Bound states of a network with four attractive vertices and one lead

The wires are AC, BD, CF, DG, EF, EG, GI, HJ of length 1; AB, AJ, CE, FH, HI of length 2. A half-infinite lead starts at B. A continuous ψ has the energy ∫ψ′² + Σαψ(vertex)², with α = −1 at B, D, H and J; α = 0 at A, C, E, F and G; α = 2 at I. Count the levels λ = −κ² below the continuum, and bound them.

Bounds on λ and κ are rounded outwards (lower ones down, upper ones up), and for the supersolution κ coth κℓ is rounded down and κ/sinh κℓ up. Percentages and factors come from the printed bounds, and are rounded up.

For given vertex values, named after the vertices, the least energy is approached with ψ linear on the wires and nearly constant on the leads:

2A² + B²/2 + 5C²/2 + D² + 5E²/2 + 5F²/2 + 3G² + H² + 7I²/2 + J²/2 − AB − 2AC − AJ − 2BD − CE − 2CF − 2DG − 2EF − 2EG − FH − 2GI − HI − 2HJ
= (1/2)(B − A − 2D)² − (D + A + G)² + (7/2)(I − 2G/7 − H/7)² + (1/2)(J − A − 2H)² + 2(A − C/2 + G/2 − H/2)² + (5/2)(E − C/5 − 2F/5 − 2G/5)² + (19/10)(C − 12F/19 + 3G/19 − 5H/19)² + (51/38)(F − 8G/51 − 31H/51)² + (976/357)(G + 55H/488)² − (545/244)H².

With two negative squares, there are exactly two negative levels.

Cutting every wire at its midpoint lowers all levels, and forcing ψ = 0 at a vertex's neighbours raises the lowest. Either way, each attractive vertex is left at the centre of a star, whose κ solves one equation.

vertex | cut star | pinned star
B | κ[1 + tanh(κ/2) + tanh(κ)] = 1, κ ≤ 0.562 | unbound: Σ1/ℓ = 3/2 ≥ 1
D | κ[2 tanh(κ/2)] = 1, κ ≤ 1.044 | unbound: Σ1/ℓ = 2 ≥ 1
H | κ[tanh(κ/2) + 2 tanh(κ)] = 1, κ ≤ 0.67 | unbound: Σ1/ℓ = 2 ≥ 1
J | κ[tanh(κ/2) + tanh(κ)] = 1, κ ≤ 0.888 | unbound: Σ1/ℓ = 3/2 ≥ 1

So λ₁ ≥ −1.09. No pinned star binds, though the network does.

For given vertex values, the least energy plus κ²∫ψ² is a quadratic form. Its matrix Q has the diagonal α + κ×(leads) + Σκ coth κℓ and the off-diagonals −κ/sinh κℓ. At κ = 0.59, (κ coth κℓ, κ/sinh κℓ) is (1.113, 0.945) for ℓ = 1; (0.713, 0.401) for ℓ = 2. Rounded down and applied to (17, 26, 11, 31, 10, 12, 14, 36, 8, 50), Q gives

A: 2.539×17 − 0.401×(26 + 50) − 0.945×11 = 2.292
B: 1.416×26 − 0.401×17 − 0.945×31 = 0.704
C: 2.939×11 − 0.945×(17 + 12) − 0.401×10 = 0.914
D: 1.226×31 − 0.945×(26 + 14) = 0.206
E: 2.939×10 − 0.401×11 − 0.945×(12 + 14) = 0.409
F: 2.939×12 − 0.945×(11 + 10) − 0.401×36 = 0.987
G: 3.339×14 − 0.945×(31 + 10 + 8) = 0.441
H: 1.539×36 − 0.401×(12 + 8) − 0.945×50 = 0.134
I: 3.826×8 − 0.945×14 − 0.401×36 = 2.942
J: 0.826×50 − 0.401×17 − 0.945×36 = 0.463

Such a positive vector with no negative row (a supersolution) makes Q positive semidefinite, so λ₁ ≥ −0.3481. In general Q has one negative pivot for each level below −κ². Take the pivots from A to J.

At κ = 0.576 they are 2.52, 1.32, 2.55, 0.534, 2.86, 2.14, 1.22, 1.43, 2.92, 0.0015, and at 0.575 the negative one is J's −0.0026, so −0.3318 ≤ λ₁ ≤ −0.3306.
At κ = 0.458 they are 2.33, 1.08, 2.34, 0.261, 2.69, 1.86, −1.07, 1.26, 4.51, 0.00087, and at 0.457 the negative ones are G's −1.1 and J's −0.0050, so −0.20977 ≤ λ₂ ≤ −0.20884.

Against those upper bounds, κ² of the deepest cut stars overstates the binding energies by at most a factor of 3.3 and a factor of 3.8, and the supersolution, with κ set just above the numerical ground state's, overstates the first by at most 5.3%.